25 spin-polarized electrons on Haldane's sphere at 2l = 48 with V₁ repulsion

N = 25 spin-polarized electrons share the 49 orbitals of one Landau level on a sphere, a finite shell with l = 24. That is the value 2l = 2 N − 2 of the composite-fermion liquid ν = 1/2 state. With n_m the number of pairs of angular momentum 2l − m (m odd), and Haldane's pseudopotentials V_m as coefficients,
H = n₁.
Bound the ground-state energy E.

Bounds are rounded outwards (lower ones down, upper ones up), and the certificate's constant down. Gaps come from the printed numbers.

The 24 numbers n_m ≥ 0 sum to 300. Spread evenly over the pair states they give 24.23, the mean energy of all 6.3×10¹³ states. The occupations 1000011111110000000011111111100000000111111100001 of the L_z orbitals give E ≤ 15.89. An unrestricted determinant (0.8 s) gives E ≤ 14.76. Gaps to the best upper bound are given as shares of the 9.47 gained below that mean.

Minimizing ⟨H⟩ over mean n_m, under conditions that every state obeys, bounds E from below. The rank-k density multipole has the square G_k = 25 + 2 Σ R_k(m) n_m ≥ 0, where the 6j symbol in R_k(m) = 49(−1)^m{24 24 48−m; 24 24 k} makes it a polynomial in x = (48 − m)(49 − m)/1200 − 1: R₁ = x, R₂ = (1200 x² + x − 400)/799. The 24 holes form h_m = n_m − (1/49) w_m ≥ 0 pairs in a channel of w_m states, so n₁ ≥ 95/49, n₃ ≥ 13/7, n₅ ≥ 87/49 and so on.
The G_k with k ≤ 6 leave the bound at the trivial 0.
With G₁, …, G₈ alone, the minimum 0.65 has n₁ ≈ 0.656, n₃ ≈ 66.01, n₉ ≈ 18.72, n₁₁ ≈ 75.40, n₂₁ ≈ 62.42, n₂₃ ≈ 22.30, n₃₃ ≈ 21.23, n₃₅ ≈ 26.65 and n₄₇ ≈ 6.59, where R₈ ≈ −0.457, 0.236, −0.260, 0.001, −0.287, −0.191, −0.006, −0.258, 0.940 and G₁ = G₂ = G₃ = G₄ = G₅ = G₆ = G₇ = G₈ = 0. Dually, with rounded multipliers, every V_m ≥ 0.1398 + 0.4037 R₁ + 0.6028 R₂ + 0.6877 R₃ + 0.6428 R₄ + 0.4971 R₅ + 0.3055 R₆ + 0.1341 R₇ + 0.0315 R₈, and Σ R_k n_m ≥ −12.5, so E ≥ 300·0.1398 − 12.5·3.3052 ≥ 0.62.
Each row gives the bound, and the multipole that its minimum violates most, both from unrounded n_m.
conditions | E ≥ | gap | worst multipole | time
G_k, k ≤ 6 | 0.00 | 156% | G₁₅ = −99 | 5 ms
G_k, k ≤ 8 | 0.65 | 149% | G₁₁ = −55 | 9 ms
G_k, k ≤ 10 | 0.65 | 149% | G₁₁ = −55 | 10 ms
G_k, k ≤ 12 | 0.72 | 148% | G₁₅ = −43 | 20 ms
G_k, k ≤ 16 | 0.91 | 146% | G₁₇ = −74 | 70 ms
G_k, k ≤ 20 | 3.26 | 121% | G₃₀ = −13 | 0.3 s
G_k, k ≤ 28 | 3.35 | 120% | G₃₀ = −14 | 0.3 s
G_k, k ≤ 48 | 3.36 | 120% | all ≥ 0 | 0.8 s
all G_k, holes | 3.36 | 120% | all ≥ 0 | 1 s

A rounded certificate for the full linear program subtracts
0.2023 G₁ + 0.2699 G₂ + 0.2688 G₃ + 0.2123 G₄ + 0.1335 G₅ + 0.0609 G₆ + 0.0155 G₇ + 0.0009 G₁₂ + 0.0118 G₁₃ + 0.0349 G₁₄ + 0.0687 G₁₅ + 0.0933 G₁₆ + 0.1016 G₁₇ + 0.0885 G₁₈ + 0.0587 G₁₉ + 0.0269 G₂₀ + 0.0015 G₂₁ + 0.0008 G₂₄ + 0.005 G₃₀ + 0.0061 h₁₉ + 0.0031 h₃₁ + 0.0071 h₃₇ + 0.0123 h₄₅
from H, leaving the constant −41.38036 and pair energies ≥ 0.14907. So E ≥ 300·0.14907 − 41.38036 ≥ 3.34. The best trial state's excess of 11.42 over that sits, by unrounded values, in G₄ (14%), G₃ (12%), G₅ (12%), G₁₇ (8%), G₁₆ (8%) and G₁₈ (7%), with the other 39% in smaller terms. The unrounded certificate, which isn't printed, proves the stronger 3.36.

For cubic O, O†O + OO† has no three-body part, so it constrains the n_m too. Its positivity for O = a†a†a† (T1: 67 blocks up to 8×8, 0.3 s) gives 6.82 (gap 84%). Adding O = a†a†a (T2: 71 blocks up to 24×24, 0.9 s) gives 9.73 (gap 53%). In all, 9.73 ≤ E ≤ 14.76, with the lower bound from the run with T2, whose own certificate isn't printed.

The mean n_m for m ≤ 19 at each optimum, and the structure factor from all the unrounded n_m (uncertified):
m | x | spread evenly | linear program | + T1, T2 | best trial
1 | 0.88 | 24.23 | 3.37 | 9.73 | 14.75
3 | 0.73 | 23.21 | 53.74 | 37.61 | 29.70
5 | 0.58 | 22.19 | 14.08 | 21.84 | 23.51
7 | 0.44 | 21.17 | 3.09 | 14.49 | 16.98
9 | 0.30 | 20.15 | 30.56 | 18.44 | 18.89
11 | 0.17 | 19.13 | 16.51 | 24.29 | 22.03
13 | 0.05 | 18.11 | 33.42 | 20.98 | 21.36
15 | −0.07 | 17.09 | 6.40 | 18.10 | 17.95
17 | −0.17 | 16.07 | 29.93 | 14.21 | 14.61
19 | −0.28 | 15.05 | 1.20 | 13.38 | 13.31
G_k/25 for k = 1, …, 12, linear program: 0, 0, 0, 0, 0, 0, 0, 2.39, 2.94, 1.14, 2.27, 0.
+ T1, T2: 0.0006, 0.03, 0.07, 0.13, 0.22, 0.36, 0.65, 1.57, 1.77, 1.13, 0.81, 0.61.
Best trial: 0.04, 0.11, 0.20, 0.31, 0.41, 0.50, 0.58, 1.22, 1.29, 0.72, 0.65, 0.61.

Adding ⟨H⟩ ≤ 14.76 and extremizing each quantity proves that every ground state has 22.05 ≤ ⟨n₃⟩ ≤ 38.91, 3.31 ≤ ⟨G₉⟩ ≤ 70.16 and G₁ ≤ 28.2. As L(L + 1) = 600 G₁, its angular momentum is L ≤ 129, out of a possible 300.